Raising a lower bound one Pauli string at a time: two C–S π bonds of carbon disulfide with its C–S3 bond stretched to 3.20 Å

Carbon disulfide (CS₂, SMILES S=C=S, with its heavy atoms numbered from the left), with its C–S3 bond stretched from 1.55 to 3.20 Å. It lies along z. Bond lengths in Å: S1–C 1.55. We keep 4 electrons in 4 atom-centred combinations of RHF/6-31G orbitals, and freeze the other 34. They are 1 = px(S1), 2 = px(C), 3 = py(S1), 4 = py(C).

We keep only the states in which each of the orbital pairs (1, 2) and (3, 4) holds one up and one down electron. Each electron is then a qubit, which is 0 in the first orbital of its pair and 1 in the second. Qubits 1 and 2 are the pairs' up electrons, and 3 and 4 their down electrons. Leaving out states can only raise the energy, so a lower bound for these qubits is not one for the whole active space. In Pauli strings, with rounded coefficients in millihartree and without its constant or any very small terms, H is defined as the average of this sum and its image under the exchange of qubits 1 ↔ 3 and 2 ↔ 4:
−265 X1 − 447 Z1 − 265 X2 − 447 Z2 + 5 X1Z2 − 3 Y1Y2 + 5 Z1X2 + 189 Z1Z2 + 4 X1X3 + 6 X1Z3 + 136 Z1Z3 + 5 X1X4 + 5 X1Z4 + 5 Z1X4 + 219 Z1Z4 + 4 X2X4 + 6 X2Z4 + 136 Z2Z4

E₀ is the lowest eigenvalue of this H. Its energy is linear in the moments, the expectation values of Pauli strings. As H is real, we can take the state to be real, so that strings with an odd number of Y's have moment zero. We also average the state over the exchange, so that a string and its image have the same moment. Minimizing ⟨H⟩ over all values of the moments that meet a chosen set of necessary conditions is a semidefinite program, and gives a lower bound (the moment or sum-of-squares hierarchy, or bootstrap).

The conditions that we impose are:
- Box bounds: every moment is within ±1.
- The square O†O has ⟨O†O⟩ ≥ 0 for every real combination O of the operators in a chosen basis, so that their moment matrix ⟨A†B⟩ is positive semidefinite. The basis can hold 1 and any string, times i if it has an odd number of Y's. Products follow from X² = Y² = Z² = 1, XY = iZ, YZ = iX and ZX = iY. A moment enters the program when it first appears in H or in a condition, so a larger basis can bring new unknowns. So we test a candidate on the known part of its matrix, leaving out the operators whose products with it are new moments.

This H is small enough to diagonalize, so we do that first. To make a trial state, we take the main kets of the exact lowest state, and optimize and round their amplitudes. This trial state, which we don't normalize, gives an upper bound. Its kets give the qubits in order, with Z = 1 on 0 and Z = −1 on 1.
ψ = 50|1000⟩ + 50|0100⟩ + 50|0010⟩ + 50|0001⟩ + 44|0000⟩ + 32|1100⟩ + 32|0011⟩ + 29|0110⟩ + 29|1001⟩ + 24|1010⟩ + 24|0101⟩ + 9|1110⟩ + 9|1101⟩ + 9|1011⟩ + 9|0111⟩
Its energy is U ≈ −769.910. By the gap we mean U minus the lower bound, and by a gain or loss a rise or fall of the lower bound. We also use E₀ to judge our progress and decide when to stop.

We start with these operators in the basis:
Basis: 1, X1, iY1, Z1, X2, iY2, Z2, X3, iY3, Z3, X4, iY4, Z4
The bound is then −783.18.

At each step we look for single operators or small groups that would rule out the current minimizer, and shortlist them, mainly by cheap estimates that use ψ. We try each candidate by solving again, and keep the one that raises the bound most per operator. Those that we show or work through are picked afterwards: the winner, and a sample that favours large gains and violations. Choices are made before rounding, and ties or very near ties are broken arbitrarily. Gains, losses and computed bounds follow from the rounded gaps, so a very small gain or loss shows as zero. Moments, matrix entries, weights and other diagnostics are each rounded from unrounded values, so they can disagree in the last digits, or show as zero when small. Numbers are computed in floating point unless they are called proved. Proved bounds are rounded outwards, and the windows between them come from the printed numbers. By the minimizer we mean the optimal moments, taken near their analytic centre if they aren't unique.

The dual solution is a certificate: it writes ⟨H⟩ as the bound plus nonnegative terms, such as weighted squares. A term's slack is its value in ψ, so the slacks add up to the gap and show where the bound, or ψ, falls short. In a tight certificate, an operator's square can therefore have a large weight only if the operator nearly annihilates ψ. A certificate's split into squares isn't unique, so squares that we quote in different places can come from different splits. If a square averages to −v at the minimizer, forcing it up to zero should raise the bound by about kv²/2, where k is its stiffness. A new operator often gains more than that, since it allows other squares too. One extra solve gives the stiffness of every square: 1/k = gᵀ(∇²Φ)⁻¹g, where g is the gradient of that average with respect to the independent moments, and Φ = −μ Σ log det is the interior-point solver's barrier, summed over the blocks and scalar inequalities, at the central path's point with μ = gap/200.

Step 1. The gap is 13.27. We try 51 candidates, and show 8.
The minimizer has ⟨X1X3⟩ = 0.44 (0.75 in ψ; coefficient 4 in ⟨H⟩, counting every term with this moment), ⟨Y1Y3⟩ = 0.377 (0.29 in ψ; coefficient 0 in ⟨H⟩) and ⟨X1⟩ = 0.811. For O = iY3 − 0.55 Z3 − 0.5 iX1Y3 − 0.4 iY1,
⟨O†O⟩ = 1.7125 − 2.1⟨X1⟩ − 0.8⟨Y1Y3⟩ + 0.55⟨X1X3⟩ = 1.713 − 1.703 − 0.302 + 0.242 = −0.050, against 0.12 in ψ.
Adding iX1Y3 would bring in the new moments ⟨X1Y2Y3⟩ and ⟨Y1Y2X3⟩, and give the enlarged matrix the lowest eigenvalue −0.12, whose eigenvector's square has stiffness 710, which suggests a gain of 5.1. It gains 5.73.
Gains from other candidates: X1Z2 → 1.35; X1X3 → 1.81; iY1Z3 → 4.76; Z1Z3 → 3.70; Z2Z3 → 1.25; X2X4 → 1.81; iX2Y4 → 5.73.
We keep iX1Y3. The new certificate has iX1Y3 in the square of Z1 − 0.73 iY1 + 0.23 iX1Y3 − 0.93 + …, with weight 106.

Step 2. The gap is 7.54. We try 50 candidates, and show 10.
Terms with most slack, taking at most one from each block: the square of Z4 + 0.93 Z2 + 0.66 Z1 − 1.43 + … with weight 63 has 4.5.
The off-diagonal moments that lower the minimizer's energy most, relative to ψ, are ⟨X2X4⟩ = 0.47 (0.75 in ψ; coefficient 4 in ⟨H⟩), ⟨X1X4⟩ = 0.60 (0.73 in ψ; coefficient 5 in ⟨H⟩) and ⟨X2Z4⟩ = 0.39 (0.43 in ψ; coefficient 6 in ⟨H⟩).
The minimizer has ⟨X2X4⟩ = 0.47 (0.75 in ψ; coefficient 4 in ⟨H⟩) and ⟨X2⟩ = 0.81. For O = X2 + X4 − X2X4 − 1,
⟨O†O⟩ = 4 + 4⟨X2X4⟩ − 8⟨X2⟩ = 4.00 + 1.88 − 6.48 = −0.60, against 0.25 in ψ.
Adding X2X4 would bring in the new moments ⟨X1X2X4⟩ and ⟨Z1X2X4⟩, and give eigenvalue −0.16 and stiffness 230, so we expect 2.9. It gains 1.06.
Other candidates:
add | lowest eigenvector of the enlarged matrix | eigenvalue −v | eigenvector's square in ψ | k | kv²/2 | gain
iY1Z4 | 0.5 X1 + 0.4 X4 − 0.2 iY1Z4 − 0.5 + … | −0.044 | 0.038 | 1100 | 1.1 | 1.90
iX2Y3, X2Z3 | 0.5 iY3 − 0.5 iX2Y3 − 0.4 Z3 + 0.4 X2Z3 + … | −0.10 | 0.018 | 310 | 1.6 | 3.44
X2Z3 | 0.5 iY2 + 0.5 Z3 − 0.5 iY3 − 0.2 X2Z3 + … | −0.012 | 0.021 | 4600 | 0.33 | 0.64
iY2Z3 | 0.6 X3 + 0.4 X2 − 0.4 X1 − 0.2 iY2Z3 + … | −0.042 | 0.032 | 1000 | 0.88 | 1.14
iY2Z4 | 0.5 X4 + 0.5 X2 − 0.3 iY2Z4 − 0.6 + … | −0.089 | 0.037 | 330 | 1.3 | 4.06
iX2Y4 | 0.6 iY4 − 0.5 Z4 − 0.4 iX2Y4 + 0.4 + … | −0.090 | 0.023 | 620 | 2.5 | 4.06
iY2X4 | 0.6 iY2 − 0.5 Z2 − 0.4 iY2X4 + 0.4 + … | −0.090 | 0.023 | 620 | 2.5 | 4.06
Y2Y4 | 0.4 X2 + 0.4 X4 + 0.3 Y2Y4 − 0.8 + … | −0.073 | 0.020 | 1200 | 3.2 | 2.64
iZ2Y4 | 0.5 X2 + 0.5 X4 − 0.3 iZ2Y4 − 0.6 + … | −0.089 | 0.037 | 330 | 1.3 | 4.06
We keep iY2Z4.

Step 3. The gap is 3.48. We try 50 candidates, and show 8.
Off the diagonal, the energy is lowered most by ⟨X1X4⟩ = 0.63 (0.73 in ψ; coefficient 5 in ⟨H⟩), ⟨X2X4⟩ = 0.67 (0.75 in ψ; coefficient 4 in ⟨H⟩) and ⟨X1Z3⟩ = 0.411 (0.434 in ψ; coefficient 6 in ⟨H⟩).
The minimizer has ⟨X1X4⟩ = 0.628 (0.73 in ψ; coefficient 5 in ⟨H⟩), ⟨X1⟩ = 0.836 and ⟨X2⟩ = 0.838. For O = iY2 − Z2 − iY2X3 + Z2X3,
⟨O†O⟩ = 4 − 4⟨X2⟩ − 4⟨X1⟩ + 4⟨X1X4⟩ = 4.000 − 3.352 − 3.344 + 2.512 = −0.184, against 0.20 in ψ.
Adding iY2X3 and Z2X3 would bring in 7 new moments, and give eigenvalue −0.090 and stiffness 220, so we expect 0.89. They gain 1.45, and separately they gain 1.45 and 0.25.
Other candidates:
add | eigenvector | −v | in ψ | k | kv²/2 | gain
iX1Y4 | 0.6 iY4 − 0.4 Z4 − 0.3 iX1Y4 + 0.3 + … | −0.039 | 0.016 | 1100 | 0.84 | 1.83
iY1X4 | 0.6 iY1 − 0.5 Z1 − 0.3 Z4 − 0.3 iY1X4 + … | −0.035 | 0.021 | 960 | 0.59 | 1.96
iZ1Y4 | 0.5 X1 + 0.5 X4 − 0.3 iZ1Y4 − 0.4 + … | −0.052 | 0.018 | 610 | 0.82 | 1.60
Y2Y3 | 0.4 X3 + 0.4 X2 + 0.2 Y2Y3 − 0.6 + … | −0.041 | 0.013 | 1200 | 1.0 | 1.07
iY2Z3 | 0.5 X3 + 0.5 X2 − 0.4 X1 − 0.3 iY2Z3 + … | −0.048 | 0.021 | 630 | 0.73 | 1.30
iZ2Y3 | 0.5 X3 + 0.5 X2 − 0.3 iZ2Y3 − 0.4 + … | −0.047 | 0.022 | 690 | 0.76 | 1.63
Y2Y4 | 0.5 iY2 − 0.4 Z2 − 0.4 Y2Y4 + 0.6 + … | −0.0047 | 0.0067 | 3500 | 0.04 | 0.11
We keep iY1X4.

Step 4. The gap is 1.516. We try 50 candidates, and show 7.
Terms with most slack: the square of Z1 − 0.85 iY1 + 0.75 Z4 − 0.92 + … with weight 92 has 0.96.
add | eigenvector | −v | in ψ | k | kv²/2 | gain
iX2Y4 | 0.5 iY4 − 0.4 Z2 − 0.3 Z3 − 0.2 iX2Y4 + … | −0.0075 | 0.0048 | 4000 | 0.11 | 0.301
X2Z4 | 0.4 X2Z4 + 0.4 iY2Z4 − 0.4 Z4 + 0.4 + … | −0.026 | 0.014 | 890 | 0.30 | 0.323
iY2X4 | 0.6 iY2 − 0.3 Z1 − 0.3 Z2 − 0.3 iY2X4 + … | −0.011 | 0.0066 | 5600 | 0.34 | 0.310
iX1Y2Z4 | 0.6 iY3 − 0.3 iX1Y2Z4 − 0.3 Z3 − 0.3 X1 + … | −0.042 | 0.036 | 95 | 0.084 | 0.193
Y1Y2Z4 | 0.4 Z4 + 0.3 X4 + 0.1 Y1Y2Z4 − 0.7 + … | −0.0047 | 0.0057 | 11000 | 0.12 | 0.269
Y1X3Y4 | 0.6 Z2 − 0.5 iY2 − 0.3 Y1X3Y4 − 0.3 + … | −0.023 | 0.031 | 230 | 0.061 | 0.217
Y1Y2Y3Y4 | 0.4 iY2 − 0.4 Z3 − 0.4 Z1 − 0.05 Y1Y2Y3Y4 + … | −0.0020 | 0.019 | 33000 | 0.066 | 0.055
We keep X2Z4. To see why X2Z4 and Z4 go together, note that X2Z4|0000⟩ = Z4|0100⟩. These kets have amplitudes 44 and 50 in ψ, so they cancel in X2Z4 − 0.88 Z4. Its square averages to 0.29 in ψ, against 1.0 for X2Z4 alone. The new certificate has X2Z4 in the square of Z4 + iY2 + 0.91 X2 − 0.81 X2Z4 − 0.45 iY4 + …, with weight 4.7, and its cross terms with X2Z4 supply 3.4 of the coefficient 4 of ⟨X2X4⟩ in ⟨H⟩.

Step 5. The gap is 1.193. We try 50 candidates, and show 10.
add | eigenvector | −v | in ψ | k | kv²/2 | gain
iY1Z2, iY1X3, iY1Z2X4 | 0.5 X3 − 0.4 X4 − 0.3 X2Z4 − 0.3 iY1X4 + … | −0.033 | 0.0072 | 360 | 0.20 | 0.131
X1X3 | 0.5 Z1 − 0.4 iY3 + 0.2 X1X3 − 0.4 + … | −0.0029 | 0.0023 | 21000 | 0.088 | 0.132
Y1Y3 | 0.4 X4 − 0.4 Z3 − 0.3 X3 − 0.3 Y1Y3 + … | −0.017 | 0.0044 | 450 | 0.065 | 0.169
iZ1Y3 | 0.5 X3 − 0.4 X4 + 0.4 X1 − 0.3 iZ1Y3 + … | −0.021 | 0.0094 | 260 | 0.057 | 0.153
Z1Z3 | 0.5 Z3 + 0.5 Z1 − 0.2 Z1Z3 − 0.5 + … | −0.0080 | 0.0054 | 2600 | 0.083 | 0.178
Z2Z3 | 0.6 Z2 + 0.4 Z3 − 0.2 Z2Z3 − 0.4 + … | −0.0056 | 0.011 | 1800 | 0.028 | 0.049
iY1Y2Y4 | 0.5 X2Z4 − 0.4 X3 − 0.4 iY1 + 0.2 iY1Y2Y4 + … | −0.024 | 0.011 | 330 | 0.10 | 0.050
iY1Z2Z4 | 0.5 X3 − 0.5 X2Z4 − 0.5 X4 + 0.2 iY1Z2Z4 + … | −0.026 | 0.0070 | 580 | 0.20 | 0.101
iZ1X2Y4 | 0.4 iY1X4 + 0.4 X2Z4 − 0.4 iY1 + 0.2 iZ1X2Y4 + … | −0.017 | 0.016 | 160 | 0.023 | 0.032
Y2Y3X4 | 0.4 X2Z4 − 0.3 Z2 − 0.1 Y2Y3X4 + 0.4 + … | −0.010 | 0.013 | 840 | 0.042 | 0.041
We keep Z1Z3.

Step 6. The gap is 1.015. We try 50 candidates, and show 9.
The minimizer has ⟨Y1X2Y4⟩ = 0.199 (0.14 in ψ; coefficient 0 in ⟨H⟩), ⟨X1X4⟩ = 0.747 and ⟨Z1X2Z4⟩ = 0.067. For O = Z1 − iY1X4 − X2Z4 + iX1X2Y4,
⟨O†O⟩ = 4 − 4⟨X1X4⟩ − 4⟨Z1X2Z4⟩ − 4⟨Y1X2Y4⟩ = 4.000 − 2.988 − 0.268 − 0.796 = −0.052, against 0.22 in ψ.
Adding iX1X2Y4 would bring in 4 new moments, and give eigenvalue −0.036 and stiffness 27, so we expect 0.017. It gains 0.026.
Other candidates:
add | eigenvector | −v | in ψ | k | kv²/2 | gain
Y2Y3 | 0.5 X3 − 0.4 X4 + 0.3 iY1 + 0.1 Y2Y3 + … | −0.0083 | 0.0076 | 360 | 0.012 | 0.013
iX2Y4 | 0.5 iX2Y4 − 0.5 iY1 + 0.4 Z1 − 0.4 X2Z4 + … | −0.034 | 0.0070 | 71 | 0.041 | 0.098
iY2X4 | 0.5 iY2X4 − 0.4 iY3 + 0.3 iY1 + 0.3 Z3 + … | −0.044 | 0.0083 | 45 | 0.044 | 0.107
iY1X2X4 | 0.5 Z4 − 0.4 iY2Z4 + 0.2 iY1X2X4 − 0.5 + … | −0.011 | 0.0071 | 390 | 0.024 | 0.029
iY1X2Z4 | 0.4 iY1X4 + 0.4 X2Z4 − 0.4 X4 + 0.3 iY1X2Z4 + … | −0.031 | 0.0057 | 130 | 0.062 | 0.052
iZ1Y2Z4 | 0.5 Z4 + 0.3 Z1 + 0.06 iZ1Y2Z4 − 0.5 + … | −0.0015 | 0.0034 | 17000 | 0.019 | 0.084
iZ2Y3X4 | 0.6 X2 + 0.4 iY2 − 0.1 iZ2Y3X4 − 0.4 + … | −0.0044 | 0.0048 | 3200 | 0.031 | 0.034
iZ2Y3Z4 | 0.5 X4 − 0.4 Z4 + 0.4 iY4 − 0.1 iZ2Y3Z4 + … | −0.0043 | 0.0075 | 2600 | 0.024 | 0.089
We keep iY2X4.

Step 7. The gap is 0.908. We try 50 candidates, and show 9.
Terms with most slack: the square of Z1 + 0.98 Z4 − 0.81 iY1 − 1.04 + … with weight 115 has 0.74.
add | eigenvector | −v | in ψ | k | kv²/2 | gain
iY1X2, iY1Z2, Z1Z2 | 0.5 iY1Z2 − 0.4 Z1Z2 − 0.3 Z1 + 0.3 X1 + … | −0.011 | 0.0025 | 480 | 0.029 | 0.098
X1Z3 | 0.5 X1Z3 − 0.5 iY3 − 0.4 X4 + 0.3 Z3 + … | −0.011 | 0.0025 | 44 | 0.003 | 0.041
iY1Z3 | 0.6 X3 − 0.5 iY1Z3 − 0.3 X4 − 0.3 + … | −0.011 | 0.0060 | 110 | 0.007 | 0.050
iZ1Y3 | 0.5 iZ1Y3 − 0.5 X1 − 0.3 Z1Z3 + 0.3 + … | −0.010 | 0.0042 | 140 | 0.007 | 0.059
iX1Y4 | 0.5 iY4 − 0.4 iY1 + 0.4 X3 − 0.2 iX1Y4 + … | −0.0015 | 0.0016 | 8800 | 0.010 | 0.049
iX3Y4 | 0.5 Z4 + 0.4 Z1 − 0.4 iY1 − 0.1 iX3Y4 + … | −0.0015 | 0.0033 | 5100 | 0.006 | 0.023
Z1Z2Z3 | 0.5 iY2 + 0.5 X2 − 0.4 X2Z4 − 0.08 Z1Z2Z3 + … | −0.0019 | 0.0039 | 8800 | 0.016 | 0.017
iY1X2Z4 | 0.4 iY1X4 − 0.4 iX1Y3 − 0.3 Z1 + 0.3 iY1X2Z4 + … | −0.0022 | 0.0043 | 490 | 0.001 | 0.003
iZ2Y3Z4 | 0.6 Z4 − 0.4 iY4 + 0.3 Z2 + 0.1 iZ2Y3Z4 + … | −0.0015 | 0.0020 | 7000 | 0.008 | 0.056
We keep iZ1Y3.

Step 8. The gap is 0.849. We try 50 candidates, and show 6.
add | eigenvector | −v | in ψ | k | kv²/2 | gain
Y1Y2 | 0.4 iY3 − 0.4 Z3 − 0.4 Z4 + 0.08 Y1Y2 + … | −0.0015 | 0.0018 | 7700 | 0.009 | 0.026
X1Z3 | 0.6 X1Z3 − 0.5 X4 − 0.4 iY3 − 0.3 iX1Y3 + … | −0.012 | 0.0031 | 160 | 0.012 | 0.033
iY3Z4 | 0.6 iY2 − 0.5 Z2 + 0.3 X1 − 0.07 iY3Z4 + … | −0.0017 | 0.0021 | 8700 | 0.013 | 0.043
iZ2Z3Y4 | 0.5 iY3 − 0.4 iY1 − 0.4 X1 − 0.05 iZ2Z3Y4 + … | −0.0015 | 0.0020 | 14000 | 0.016 | 0.022
iY1Z2Z3X4 | 0.6 iY4 − 0.5 Z4 − 0.3 Z2 + 0.04 iY1Z2Z3X4 + … | −0.0010 | 0.0019 | 16000 | 0.008 | 0.015
Z1Y2Y3Z4 | 0.4 Z3 + 0.4 Z4 − 0.08 Z1Y2Y3Z4 − 0.5 + … | −0.0041 | 0.0039 | 3100 | 0.026 | 0.110
We keep Z1Y2Y3Z4.

With 8 operators added, the bound is −770.649 and the gap is 0.739. We stop here, because little is left to gain in this way.

Putting every allowed operator into the basis would leave a gap of 0.566.

To see which of the first 7 choices still matter, we take each out of the final basis in turn:
operators | gain when added | loss if removed now
iX1Y3 | 5.73 | 0.209
iY2Z4 | 4.06 | 0.179
iY1X4 | 1.96 | 1.420
X2Z4 | 0.323 | 0.002
Z1Z3 | 0.178 | 0.022
iY2X4 | 0.107 | 0.127
iZ1Y3 | 0.059 | 0.168

A cheaper search takes the candidate with the highest score per operator at each step, without trying the others. Let −v be the lowest eigenvalue that the candidate's block would have at the minimizer, and s the average in ψ of that eigenvector's square. From the same start, each score picks up to 8 operators, and stops sooner if it finds no candidate that fits. These are its picks, and the gap after each:
By the violation v: X1X3 → 11.46; X1X4 → 10.07; X2X4 → 8.68; Z1Z3 → 5.73; Z2Z4 → 4.26; iY1Z2Z3Z4 → 3.85; Z1Z2Z3Z4 → 3.01; Z1Y2Z3Y4 → 2.614.
By the relative violation v/(v + s): Y1Y3 → 9.11; iX2Y4 → 4.90; X1Z3 → 4.52; iX2Y3 → 1.532; Y1X2Y3X4 → 1.197; X1X2Z3 → 1.178; X2X3X4 → 1.112; X2X4 → 1.015.
By their product v²/(v + s): X1X3 → 11.46; X1X4 → 10.07; X2X4 → 8.68; Z1Z3 → 5.73; Z2Z4 → 4.26; X1X2X3X4 → 4.10; iZ1Y3 → 2.788; iZ2Y4 → 2.149.
By the estimate kv²/2, capped at gap × v/(v + s): X1X4 → 11.76; X1X3 → 10.07; X2X4 → 8.68; Z1Z3 → 5.73; iX2Y3 → 3.28; Y2Y4 → 2.095; iX1Y3 → 1.486; X2Z4 → 1.182.
The search above left 0.739 after 8 operators.

The sum-of-squares certificate for the conditions that we chose, rounded to rational numbers and verified in exact arithmetic, proves E₀ ≥ −770.649. These are some of its main squares:
weight | operator | slack
121 | Z4 − 0.72 iY4 + 0.67 Z1 − 1 + … | 0.48
68 | iY1 − 0.92 Z1 − 0.41 Z3 + 0.51 + … | 0.09
32 | iY2 − 0.57 Z2 + 0.48 X2 − 0.36 iY4 + … | 0.07
23 | iY3 − 0.65 Z3 + 0.46 X3 + 0.37 + … | 0.05
6.5 | iZ1Y3 − 0.87 X1 − 0.73 Z1Z3 + 0.38 iX1Y3 + … | 0.02
3.3 | X4 − 0.65 X1 − 0.56 Z3 − 0.55 Z1 + … | 0.02
Note that Z4|0000⟩ = iY4|0001⟩. These kets have amplitudes 44 and 50 in ψ, so they cancel in Z4 − 0.88 iY4. Its square averages to 0.29 in ψ, against 1.0 for Z4 alone.
Note that iY1|0000⟩ = Z1|1000⟩. These kets have amplitudes 44 and 50 in ψ, so they cancel in iY1 − 0.88 Z1. Its square averages to 0.29 in ψ, against 1.0 for iY1 alone.
Note that iY2|0000⟩ = Z2|0100⟩. These kets have amplitudes 44 and 50 in ψ, so they cancel in iY2 − 0.88 Z2. Its square averages to 0.29 in ψ, against 1.0 for iY2 alone.

With the trial state, we have proved −770.649 ≤ E₀ ≤ −769.909, a window of 0.740. Our earlier diagonalization gave E₀ ≈ −770.476, so the lower bound is off by 0.173 and the upper by 0.567.